Ground state of 13 particles with the Yukawa repulsion exp(−r)/r on an open cylinder

13 identical classical particles lie on the cylinder ρ = 1, 0 ≤ z ≤ 8 (ρ is the distance from the z axis). Each of the 78 pairs adds v = exp(−r)/r, with r the straight-line distance. Enclose the lowest energy E₀ over all configurations.

Bounds are rounded outwards (lower ones down, upper ones up). Gaps come from the printed bounds, and shares of the gap are rounded so that they add up.

The tangent in r² at r = 6.07 gives v ≥ 0.0017267 − 3.6531×10⁻⁵r² (rounded outwards). All points lie in a ball of squared radius 17, so Σ_pairs r² ≤ 2873, and E₀ ≥ 0.02. A regular 13-gon at ρ = 1 has the distances 0.479, 0.929, 1.326, 1.646, 1.87, 1.985. Unrounded, they give v = 1.295, 0.4247, 0.2002, 0.1172, 0.08241, 0.06917, so E₀ ≤ 28.5.

The best of 600 numerical descents (point group C2), with its particles grouped by place on the meridian, and with distances and energies from the unrounded positions:
particles | ρ | z | azimuths φ (°) | nearest r | Σv within
3 | 1 | 0 | 0 119 234 | 1.68 to 1.73 | 0.30804
2 | 1 | 1.85 to 2.18 | 76 291 | 1.931 | 0.07504
1 | 1 | 3.188 | 194 | 1.992 | 0
1 | 1 | 4 | 333 | 2.042 | 0
1 | 1 | 4.812 | 112 | 1.992 | 0
2 | 1 | 5.82 to 6.15 | 15 230 | 1.931 | 0.07504
3 | 1 | 8 | 72 187 306 | 1.68 to 1.73 | 0.30804
Pairs between rows add 1.25401. The total, verified and rounded up, gives E₀ ≤ 2.021.

Let K(x, x′) = Σ_m K_m(s, s′) cos m(φ − φ′), s being the place on the meridian. If each K_m is a positive semidefinite form in a few functions of s, then Σ_ij K, with i = j included, is a sum of squares. Subtracting it and sharing the one-body terms among the pairs gives E₀ ≥ 78 min [v − 2K(x, x′) + W(x) + W(x′)] with W = −K(x, x)/12. With functions adapted to the trial configuration above, a semidefinite program picks K at sampled positions, and the minimum is then bounded rigorously on small cells that cover all positions. Its dual, the relaxed optimum, is a pair distribution that no configuration need have. The table gives its (uncertified) particle count and mean z in zones cut midway between the rows above. Gaps are relative to 13a|v′(a)| = 2.86, with a = 1.93 the median nearest distance.
functions for m = 0, 1, … | relaxed optimum | lower bound | gap | seconds
5 2 | 3.48 at 0.08, 1.06 at 1.85, 1.3 at 3.13, 1.33 at 4, 1.28 at 4.87, 1.12 at 6.2, 3.43 at 7.92 | 1.329 | 24% | 6.7
7 4 1 | 3.29 at 0.01, 2.22 at 2.2, 0.18 at 3.47, 1.73 at 4.03, 0.12 at 4.73, 2.18 at 5.82, 3.28 at 7.99 | 1.737 | 9.9% | 6.8
9 7 5 | 2.97 at 0.01, 2.15 at 2.02, 0.67 at 3.31, 1.44 at 4, 0.66 at 4.69, 2.14 at 5.98, 2.97 at 7.99 | 1.986 | 1.2% | 7.6
12 10 9 6 2 | 2.95 at ≈0, 2.33 at 2.07, 0.19 at 3.18, 2.06 at 4, 0.19 at 4.82, 2.33 at 5.93, 2.95 at 8 | 2.003 | 0.63% | 11
13 12 12 12 10 7 2 | 2.97 at ≈0, 2.36 at 2.09, 0.11 at 3.28, 2.12 at 4, 0.11 at 4.73, 2.36 at 5.91, 2.97 at 8 | 2.007 | 0.49% | 16

Of the best kernel's gap of 0.014 (with shares from unrounded values), 53% is the trial's Σ_ij K, led by m = 2 (13%), m = 1 (12%), m = 0 (9%) and m = 4 (9%). Passing from sampled positions to whole cells loses 11%, and the rest is pairs above the minimum.

The number n of particles with 3.5 < z < 4.5 is 1 in the trial and 2.17 in the best kernel's relaxed optimum. Adding up the table's zones by their means would give 2.12, but the cut runs through a zone. Once n is fixed, pairs with two, one or no particles there can have separate minima. For n = 1 a new kernel gives 12 × 0.025553 + 66 × 0.025788 ≥ 2.008. One more kernel is made for n = 0 and one for n = 2 to 13 together (75 s in all), and each n takes the best bound from any kernel, the earlier ones included:
n | E, at least
0 | 2.011
1 | 2.008
2 to 5 | 2.007
6 to 12 | 2.008
13 | 2.009
No value of n is ruled out. In all, 2.007 ≤ E₀ ≤ 2.021, a gap of 0.49% against the tangent's 70%.